Moment bounds for a linear bridge between formally t₂g² and t₂g⁴ ions

The cluster has eight orbitals and 10 electrons, with model parameters in eV:
- ion A: orbitals xz, yz and xy at ε = −0.2, with xz raised by 1; U = 5, J = 0.8
- ligand L: orbitals x and y at ε = −6; U = 4, J = 1.2
- ion B: orbitals xz, yz and xy at ε = −9.4, with xz raised by 1; U = 5, J = 0.8
Each atom has Σ εᵢnᵢ + U Σ nᵢ↑nᵢ↓, plus Kanamori's (U − 5J/2)nᵢnⱼ − 2J Sᵢ·Sⱼ + J(c†ᵢ↑c†ᵢ↓cⱼ↓cⱼ↑ + h.c.) for each pair of its orbitals. The hopping −t Σσ (c†ᵢσ cⱼσ + h.c.) has t = 0.5 for A(xz)–L(x), A(yz)–L(y), B(xz)–L(x) and B(yz)–L(y).

E(S) is this finite model's lowest energy with total spin S, measured from −26.8 eV, the rounded minimum without hopping. Do high-degree operators on single atoms or bilinears between atoms give the better lower bound?

Bounds are rounded outwards (lower ones down, upper ones up). Gaps and percentages come from the printed numbers, and those marked ≤ are rounded up.

Writing n(s) for n electrons with spin s, the interacting atoms have these lowest energies at and near their fillings:
- A: 1(1/2) at −0.2; 2(0) at 3.8; 2(1) at 2.2; 3(1/2) at 10.119; 3(3/2) at 8.2
- L: 2(0) at −9.2; 2(1) at −11.6; 3(1/2) at −12; 4(0) at −12
- B: 3(1/2) at −17.481; 3(3/2) at −19.4; 4(0) at −16; 4(1) at −17; 5(1/2) at −12

Without hopping, a lowest state has 2(1) on A, 4(0) on L and 4(1) on B, at 2.2 − 12 − 17. With it, numerical eigenvectors give E(0) ≤ −0.19693, E(1) ≤ −0.19634, E(2) ≤ −0.19515 and E(3) ≤ 3.3898. For certified lower bounds we minimize ⟨H⟩ over symmetric moments that make ⟨X†Y⟩ positive semidefinite for X and Y in one list for the whole cluster, in a state annihilated by Σnᵢ − 10, by the total Sᶻ − S and S⁺, and by operators that lead to an impossible sector. The list always has 1, c, c† and the bilinears within each atom.

One route adds the bilinears between atoms, which gives the D, Q and G conditions. The other makes each interacting atom's density matrix positive, and adds the spin-½ parts of its cubic operators c†cc and quintic ones c†c†ccc, with adjoints, in which just one orbital, a hopping one, appears an odd number of times. For example, with A's orbitals numbered in order, the commutator of c₁↑ with that atom's energy is 0.8c₁↑ + 5n₁↓c₁↑ + 2.6n₂↑c₁↑ + 3.4n₂↓c₁↑ − 0.8S⁻₂c₁↓ + 0.8c†₁↓c₂↓c₂↑ + 2.6n₃↑c₁↑ + 3.4n₃↓c₁↑ − 0.8S⁻₃c₁↓ + 0.8c†₁↓c₃↓c₃↑. Spin dressing adds Sᶻc↑ + S⁻c↓, with an ion's spin and another atom's hopping electron.

constraints | moments for each S | seconds | E(0) ≥ | E(1) ≥ | E(2) ≥ | gap/|E(0)|
atomic density matrices | 185, 383, 383 | 1.3 | −0.329 | −0.2831 | −0.2163 | 67%
those + cubic | 467, 947, 947 | 4.2 | −0.2164 | −0.2112 | −0.19527 | 9.9%
those + cubic + quintic | 2609, >3600, >3600 | 8.0 | −0.2142 | not solved | not solved | 8.8%
DQG | 280, 678, 678 | 1.8 | −0.1981 | −0.19689 | −0.19522 | 0.59%
DQG + atomic density matrices | 341, 803, 803 | 4.6 | −0.19769 | −0.19688 | −0.19521 | 0.39%
both routes | 2693, >3600, >3600 | 11 | −0.19728 | not solved | not solved | 0.18%
both + spin dressing | 3051, >3600, >3600 | 11 | −0.19710 | not solved | not solved | 0.086%

For the singlet, which hopping takes down to −0.197 eV, the atomic route leaves 15 times the gap that DQG does. The trial states put the triplet 0.59 meV above the singlet, and the table proves at least 0.05 meV. These are some uncertified optimal moments for S = 0, each rounded on its own, where a hop is Σσ (c†c + h.c.).

mean of | first row | with cubic | DQG | last row | trial state, symmetrized
electrons in A(xz) | 0.016 | 0.015 | 0.011 | 0.011 | 0.011
electrons in A(yz) | 1.000 | 1.000 | 1.002 | 1.003 | 1.003
electrons in A(xy) | 1.000 | 1.000 | 1.000 | 1.000 | 1.000
electrons in L(x) | 1.977 | 1.980 | 1.982 | 1.982 | 1.982
electrons in L(y) | 1.962 | 1.982 | 1.986 | 1.986 | 1.986
electrons in B(xz) | 1.000 | 1.002 | 1.007 | 1.007 | 1.007
electrons in B(yz) | 1.045 | 1.021 | 1.012 | 1.011 | 1.011
electrons in B(xy) | 2.000 | 2.000 | 2.000 | 2.000 | 2.000
spin squared on A | 2.028 | 2.012 | 2.006 | 2.007 | 2.007
spin squared on B | 1.944 | 1.969 | 1.976 | 1.978 | 1.978
hop A(xz)–L(x) | 0.333 | 0.302 | 0.294 | 0.294 | 0.294
hop A(yz)–L(y) | 0.388 | 0.176 | 0.132 | 0.128 | 0.128
hop L(x)–B(xz) | 0.200 | 0.187 | 0.162 | 0.162 | 0.161
hop L(y)–B(yz) | 0.379 | 0.206 | 0.204 | 0.202 | 0.202
spin product of A and B | −1.963 | −1.976 | −1.979 | −1.981 | −1.981

Scaling every hopping changes the comparison as follows.

S | factor | E(S) ≤ | with cubic | gap | DQG | gap
0 | 0.25 | −0.012358 | −0.0134 | 8.4% | −0.012371 | ≤0.11%
0 | 0.5 | −0.04939 | −0.0538 | 8.9% | −0.04950 | 0.22%
0 | 2 | −0.7793 | −0.8783 | 13% | −0.7917 | 1.6%
0 | 4 | −3.0143 | −3.493 | 16% | −3.0841 | 2.3%
1 | 0.25 | −0.012355 | −0.01308 | 5.9% | −0.012371 | ≤0.13%
1 | 0.5 | −0.049353 | −0.0525 | 6.4% | −0.049433 | 0.16%
1 | 2 | −0.7710 | −0.8561 | 11% | −0.7755 | 0.58%
1 | 4 | −2.9811 | −3.393 | 14% | −3.0103 | 0.98%
2 | 0.25 | −0.012351 | −0.012352 | ≤0.01% | −0.012352 | ≤0.01%
2 | 0.5 | −0.049277 | −0.049286 | ≤0.02% | −0.049283 | ≤0.02%
2 | 2 | −0.75288 | −0.7546 | 0.23% | −0.75340 | 0.069%
2 | 4 | −2.7034 | −2.7229 | 0.72% | −2.7056 | 0.081%